Quantum free energy of a tilted Mexican hat at T = 1/3

With ħ and Boltzmann's constant 1, H = (p_x² + p_y²)/2 + V on the whole plane, and V = −3x² + (1/4)x − 3y² + (x² + y²)². Bound F = −T ln Z, where Z = tr e^(−H/T).

Bounds are rounded outwards (lower ones down, upper ones up), and the gaps between them come from the printed numbers, unless stated otherwise.

Expanded, V = x⁴ + 2x²y² + y⁴ − 3x² − 3y² + (1/4)x.

Take a Gaussian state centred at (−2/9, 0) with covariances [4/9, 0; 0, 4/9] in position and [5/8, 0; 0, 5/8] in momentum. By Wick, ⟨x⁴⟩ ≈ 0.7267, ⟨x²y²⟩ ≈ 0.2195, ⟨y⁴⟩ ≈ 0.5926, ⟨x²⟩ ≈ 0.49383 and ⟨y²⟩ ≈ 0.44444, so ⟨H⟩ ≈ 0.6250 + 0.7267 + 0.4390 + 0.5926 − 1.4815 − 1.3333 − 0.0556 ≈ −0.4871. The covariances' product has eigenvalues (n + ½)² = 5/18, 5/18, and those Bose occupations give the entropy S = Σ[(n + 1)ln(n + 1) − n ln n] ≈ 0.2501. Any state has ⟨H⟩ − TS ≥ F (Gibbs–Bogoliubov), so F ≤ −0.5704.

Oscillator states |n,m⟩ of frequencies 5/4 and 5/4 about (−1/4, 0) have ⟨H⟩ ≈ 0.96n² + 1.28nm + 0.96m² + 0.1250n − 0.07500m − 0.5411, whose lowest values are −0.541, 0.344, 0.544, 2.709, 3.149, 3.549. By Peierls's inequality their Boltzmann factors sum to at most Z, so all those with n, m ≤ 17 together give F ≤ −0.5755.

From below, V = (1/3)x² + (1/3)y² + (1/4)x − 25/9 + P with P = (x² + y² − 5/3)² ≥ 0. Dropping P lowers every level, and leaves a harmonic well with floor −1627/576 at (−3/8, 0) and ω² = 2/3, 2/3. The floor plus Σ T ln(2 sinh(ω/2T)), about −2.82465 + 0.37815 + 0.37815, gives F ≥ −2.0684.

Golden–Thompson, tr e^(A+B) ≤ tr e^A e^B, puts F above its classical value: Z ≤ (T/2π) ∫e^(−V/T). The first factor is 0.05305, and interval arithmetic puts the integral at most 3359, so F ≥ −1.7277.

Jensen's inequality for paths about their centroid (Feynman–Hibbs) smears V with variance 1/(12T) = 1/4 into x⁴ + 2x²y² + y⁴ − x² − y² + (1/4)x − 1. The same formula then bounds Z from below, with an integral of at least 131.9, so F ≤ −0.6485.

Another split, picked for its gap in a larger basis, is V = 3x² + 3y² + (1/4)x − 9 + P with P = (x² + y² − 3)². Now keep P, and let Π project on the harmonic well's states of few quanta. The levels of ΠHΠ bound F from above. Replacing P by the smaller PΠ(ΠPΠ)⁻¹ΠP (Bazley–Fox) bounds it from below, and changes only finitely many harmonic levels, so the rest sum exactly. Gaps are relative to the estimated mean energy above V's minimum, Δ ≈ 1.80.
quanta | states | F ≥ | F ≤ | gap/Δ | time
1 | 3 | −2.456 | 0.215 | 148% | <0.01 s
2 | 6 | −1.221 | −0.745 | 26% | <0.01 s
4 | 15 | −0.951 | −0.923 | 1.6% | <0.01 s
6 | 28 | −0.9450 | −0.9351 | 0.55% | <0.01 s
8 | 45 | −0.9431 | −0.9419 | 0.067% | 0.01 s
12 | 91 | −0.942821 | −0.942762 | 0.0033% | 0.03 s
16 | 153 | −0.9428089 | −0.9428068 | 0.00012% | 0.08 s
22 | 276 | −0.9428087 | −0.9428085 | 1.1×10⁻⁵% | 0.2 s
With 15 states the first levels lie in [−0.90, −0.87], [−0.12, −0.05], [−0.08, −0.01], [1.16, 1.22], [1.16, 1.22], [2.26, 2.33]. With the first split, 45 states would leave an unrounded gap of 8.0% of Δ. That split's harmonic bound beats the first row's lower bound.

These are the bounds on F over a range of temperatures, with each simple method's parameters chosen anew.
T | harmonic: F ≥ | classical: F ≥ | 276 states | Gaussian: F ≤ | Peierls: F ≤ | Hibbs: F ≤
2/3 | −2.431 | −1.796 | [−1.243, −1.242] | −0.765 | −0.853 | −1.135
1/3 | −2.069 | −1.728 | [−0.943, −0.942] | −0.570 | −0.575 | −0.648
1/6 | −2.001 | −1.902 | [−0.890, −0.889] | −0.550 | −0.550 | −0.263
1/12 | −1.997 | −2.110 | [−0.888, −0.887] | −0.550 | −0.552 | 2.604